Bound states of a waveguide link with two leads

← A · · · · · ·
· B · · C · D ·
E F G H I J K L
· M · · N · O ·
← P Q · · · · ·

The lettered columns are 3, 3, 3, 3, 2, 3, 3 and 2 wide, and the rows, from the top, 3, 2, 3, 2 and 2 high. Each arrow continues its row or column to infinity. With hard walls, bound the eigenvalues λₙ of −∇² below the continuum.

Bounds are rounded outwards (lower ones down, upper ones up). Gaps and binding energies come from the printed numbers.

The leads are 2 and 3 wide, so the continuum's edge is π²/9 = 1.096623. Hersch's method gives each shared border its own number p, and adds p∫ψ² over that border to the energy on one side and −p∫ψ² on the other, which changes nothing in total. Each piece then separates into intervals with these Robin coefficients at their ends (∞ at walls), and λ₁ is at least the lowest piece's level. The table gives each interval's two coefficients and its ground state, with rounded constants and coordinates measured within the piece, and adds up the exact levels, each rounded down.

piece | x ends: ground state | y ends: ground state | level ≥
A | (0.67, ∞): sin(0.764(3−x)) | (−0.26, ∞): sin(0.265(3−y)) | 0.583 + 0.070 = 0.653
B | (∞, ∞): sin(πx/3) | (−0.63, 0.26): cosh(0.669(2−y) + 0.41) | 1.096 − 0.449 = 0.647
C | (∞, ∞): sin(πx/2) | (−1.36, ∞): sinh(1.35(2−y)) | 2.467 − 1.817 = 0.650
D | (∞, ∞): sin(πx/3) | (−0.76, ∞): sinh(0.658(2−y)) | 1.096 − 0.433 = 0.663
E | (∞, −0.69): sinh(0.665x) | (∞, ∞): sin(πy/3) | −0.443 + 1.096 = 0.653
F | (0.69, 0.66): cos(0.576x − 0.88) | (0.64, 0.63): cos(0.563y − 0.85) | 0.331 + 0.317 = 0.648
G | (−0.66, 0.65): cosh(0.660(3−x) + 2.4) | (∞, ∞): sin(πy/3) | −0.436 + 1.096 = 0.660
H | (−0.65, 0.1): cosh(0.668(3−x) + 0.15) | (∞, ∞): sin(πy/3) | −0.446 + 1.096 = 0.650
I | (−0.1, 0.57): sin(0.367(2−x) + 0.57) | (1.36, 1.36): sin(0.722y + 0.49) | 0.134 + 0.521 = 0.655
J | (−0.57, −0.41): cosh(0.666(3−x) − 0.72) | (∞, ∞): sin(πy/3) | −0.444 + 1.096 = 0.652
K | (0.41, 0.76): cos(0.536x − 0.65) | (0.76, 0.76): cos(0.601y − 0.90) | 0.287 + 0.361 = 0.648
L | (−0.76, ∞): sinh(0.658(2−x)) | (∞, ∞): sin(πy/3) | −0.433 + 1.096 = 0.663
M | (∞, ∞): sin(πx/3) | (0.4, −0.64): cosh(0.663y + 0.70) | 1.096 − 0.440 = 0.656
N | (∞, ∞): sin(πx/2) | (∞, −1.36): sinh(1.35y) | 2.467 − 1.817 = 0.650
O | (∞, ∞): sin(πx/3) | (∞, −0.76): sinh(0.658y) | 1.096 − 0.433 = 0.663
P | (1.35, 1.34): sin(0.720x + 0.49) | (∞, −0.4): sin(0.380y) | 0.517 + 0.144 = 0.661
Q | (−1.34, ∞): sinh(1.34(3−x)) | (∞, ∞): sin(πy/2) | −1.794 + 2.467 = 0.673

The lead at P, with p = −1.35, has π²/4 − 1.35² ≥ 0.644 and the lead at A, with p = −0.67, has π²/9 − 0.67² ≥ 0.647. So λ₁ ≥ 0.644.

Cutting off a lead 1.5 widths down with a Robin wall of coefficient κ leaves a tail that costs at least its threshold minus κ². So λₙ is at least the smaller of that and the cut region's n-th level, which finite elements bound by Lehmann–Goerisch. The same functions, with tails that decay at the rate κ, give upper bounds. Binding is the edge minus the upper bound.

n | widest lead's κ | lower | upper | binding/edge | gap/binding
1 | 0.6111 | 0.722990 | 0.723011 | 34.1% | 0.0056%
2 | 0.5819 | 0.757866 | 0.757892 | 30.9% | 0.0077%
3 | 0.3459 | 0.976888 | 0.976914 | 10.9% | 0.022%
4 | 0.2263 | 1.04536 | 1.04539 | 4.67% | 0.059%

Neumann cuts at the arrows' tails (Robin ones in narrower leads) leave level 5 at or above 1.278, so exactly four levels lie below the edge. The maps give the trial probabilities in percent (uncertified), with the sign of ψ, or ± where both signs matter.

n = 1, with under 1% in the leads:
 ·  2  ·  ·  ·  ·  ·  ·
 ·  8  ·  · <1  · <1  ·
 7 66  8 <1 <1 <1 <1 <1
 ·  8  ·  · <1  · <1  ·
 ·  1 <1  ·  ·  ·  ·  ·

n = 2, with under 1% in the leads:
  ·  <1   ·   ·   ·   ·   ·   ·
  ·  <1   ·   ·  <1   ·  +6   ·
 <1  <1  <1  <1  +1 +11 +71  +5
  ·  <1   ·   ·  <1   ·  +6   ·
  ·  <1  <1   ·   ·   ·   ·   ·

n = 3, with under 1% in the leads:
  ·  <1   ·   ·   ·   ·   ·   ·
  ·  <1   ·   ·  +2   ·  <1   ·
 <1  <1  +2 +24 +51 +15  −3  −1
  ·  <1   ·   ·  +2   ·  <1   ·
  ·  <1  <1   ·   ·   ·   ·   ·

n = 4, with 38% in the leads:
  · +45   ·   ·   ·   ·   ·   ·
  · +11   ·   ·  <1   ·  <1   ·
 <1  −3  −1  <1  <1  <1  <1  <1
  ·  −2   ·   ·  <1   ·  <1   ·
  ·  <1  <1   ·   ·   ·   ·   ·